Three lower bounds compared for a quadratic-plus-sextic potential in two dimensions

(a) A particle in two dimensions has H = −∇² + V with V = r⁶/4 − r²/4 (ħ²/2m = 1). E₀ is its lowest energy. Bound E₀ by a solvable potential, by a factorization and by Temple's inequality.
(b) As in (a), with V = r⁶/4 − 2r².

Bounds are rounded outwards (lower ones down, upper ones up). Gaps, percentages and ratios of misses come from the rounded numbers as printed.

(a) The ground state has no node, so work among radial states. Here ∇²ψ = ψ″ + ψ′/r, with weight r.

The harmonic potential V₀ = r² has levels eₙ = 4n + 2. Since
  V − V₀ + 10/9 = r⁶/4 − 5r²/4 + 10/9 = (r² − 4/3)²(r²/4 + 119/192) + (3/64)(r² − 4/9)² ≥ 0
min–max gives E₀ ≥ 2 − 10/9 = 8/9.

For real W(r), integrating ‖ψ′ + Wψ‖² by parts gives H = A†A + U, with A = d/dr + W and U = V + div W − W², where div W = W′ + W/r (it is enough to treat ψ that vanish near r = 0). As A†A ≥ 0, E₀ ≥ inf U, and a number lies under U if the difference can be written with no negative term. With W = br³ + ar, U = (1/4 − b²)r⁶ − 2abr⁴ + (−a² + 4b − 1/4)r² + 2a, and inf U is largest near a = 0.781 and b = 0.310. For W = 3r³/10 + 31r/40,
  div W = 6r²/5 + 31/20 and W² = 9r⁶/100 + 93r⁴/200 + 961r²/1600
  U = 4r⁶/25 − 93r⁴/200 + 559r²/1600 + 31/20
  U − 31/20 = 4r⁶/25 − 93r⁴/200 + 559r²/1600 = (4/25)r²(r² − 93/64)² + 59r²/5120 ≥ 0
so E₀ ≥ 31/20 = 1.55.

Let E₁ be the next level in this sector. The harmonic potential V₀ = 9r²/4 has levels eₙ = (3/2)(4n + 2). Since
  V − V₀ + 25/8 = r⁶/4 − 5r²/2 + 25/8 = (1/4)r²(r² − 2)² + (r² − 7/4)² + 1/16 ≥ 0
min–max gives E₁ ≥ 9 − 25/8 = 47/8. If E₁ ≥ ρ, then (H − E₀)(H − ρ) ≥ 0, so a state of mean energy η < ρ and variance σ² gives Temple's bounds η − σ²/(ρ − η) ≤ E₀ ≤ η.

For ψ = (1 + r²/2)φ with φ = e^(−r²), (H − 2)ψ = (r⁸/8 + r⁶/4 − 17r⁴/8 + 3r²/4)φ. Averaging over the normalized φ², ⟨rⁿ⁺²⟩/⟨rⁿ⟩ = (n + 2)/4, so ⟨r²⟩ = 1/2, ⟨r⁴⟩ = 1/2, ⟨r⁶⟩ = 3/4, ⟨r⁸⟩ = 3/2, ⟨r¹⁰⟩ = 15/4, ⟨r¹²⟩ = 45/4, ⟨r¹⁴⟩ = 315/8 and ⟨r¹⁶⟩ = 315/2. Then
  ‖ψ‖² = ⟨r⁴/4 + r² + 1⟩ = 1/8 + 1/2 + 1 = 13/8
  (ψ, (H − 2)ψ) = ⟨r¹⁰/16 + r⁸/4 − 13r⁶/16 − 7r⁴/4 + 3r²/4⟩ = 15/64 + 3/8 − 39/64 − 7/8 + 3/8 = −1/2
  ‖(H − 2)ψ‖² = ⟨r¹⁶/64 + r¹⁴/16 − 15r¹²/32 − 7r¹⁰/8 + 313r⁸/64 − 51r⁶/16 + 9r⁴/16⟩ = 315/128 + 315/128 − 675/128 − 105/32 + 939/128 − 153/64 + 9/32 = 51/32
so η = 2 + (−1/2)/(13/8) = 22/13 and σ² = (51/32)/(13/8) − (4/13)² = 599/676. Thus E₀ ≥ 22/13 − (599/676)/(47/8 − 22/13) = 644/435 > 1.480.

So 1.550 ≤ E₀ ≤ 1.693, a gap of 8.2% of the zero-point energy (1.75). Numerically (uncertified) E₀ ≈ 1.6519. On the same scale the lower bounds 0.888, 1.550 and 1.480 miss it by 44%, 5.8% and 9.8%, and the upper by 2.3%. Here the factorization comes 0.1719/0.1019 ≈ 1.7 times closer than Temple's inequality.

(b) The harmonic potential V₀ = r²/4 has levels eₙ = (1/2)(4n + 2). Since
  V − V₀ + 8/3 = r⁶/4 − 9r²/4 + 8/3 = (1/4)r²(r² − 2)² + (r² − 13/8)² + 5/192 ≥ 0
min–max gives E₀ ≥ 1 − 8/3 = −5/3.

With W = ar³, U = (1/4 − a²)r⁶ + (4a − 2)r², and inf U is largest near a = 0.500. For W = r³/2,
  div W = 2r² and W² = r⁶/4
  U = 0
so E₀ ≥ 0.

The harmonic potential V₀ = 9r²/4 has levels eₙ = (3/2)(4n + 2). Since
  V − V₀ + 27/4 = r⁶/4 − 17r²/4 + 27/4 = (r² − 7/3)²(r²/4 + 5/12) + (3/4)(r² − 22/9)² ≥ 0
min–max gives E₁ ≥ 9 − 27/4 = 9/4.

For ψ = (1 + r²)φ with φ = e^(−r²), Hψ = (r⁸/4 + r⁶/4 − 6r⁴ + 6r²)φ. Averaging over the normalized φ², ⟨rⁿ⁺²⟩/⟨rⁿ⟩ = (n + 2)/4, so ⟨r²⟩ = 1/2, ⟨r⁴⟩ = 1/2, ⟨r⁶⟩ = 3/4, ⟨r⁸⟩ = 3/2, ⟨r¹⁰⟩ = 15/4, ⟨r¹²⟩ = 45/4, ⟨r¹⁴⟩ = 315/8 and ⟨r¹⁶⟩ = 315/2. Then
  ‖ψ‖² = ⟨r⁴ + 2r² + 1⟩ = 1/2 + 1 + 1 = 5/2
  (ψ, Hψ) = ⟨r¹⁰/4 + r⁸/2 − 23r⁶/4 + 6r²⟩ = 15/16 + 3/4 − 69/16 + 3 = 3/8
  ‖Hψ‖² = ⟨r¹⁶/16 + r¹⁴/8 − 47r¹²/16 + 39r⁸ − 72r⁶ + 36r⁴⟩ = 315/32 + 315/64 − 2115/64 + 117/2 − 54 + 18 = 135/32
so η = (3/8)/(5/2) = 3/20 and σ² = (135/32)/(5/2) − (3/20)² = 333/200. Thus E₀ ≥ 3/20 − (333/200)/(9/4 − 3/20) = −9/14 > −0.643.

So 0.000 ≤ E₀ ≤ 0.150, a gap of 6.9% of the zero-point energy (2.18). Numerically (uncertified) E₀ ≈ 0.0000. On the same scale the lower bounds −1.667, 0.000 and −0.643 miss it by 76%, under 0.01% and 29%, and the upper by 6.9%.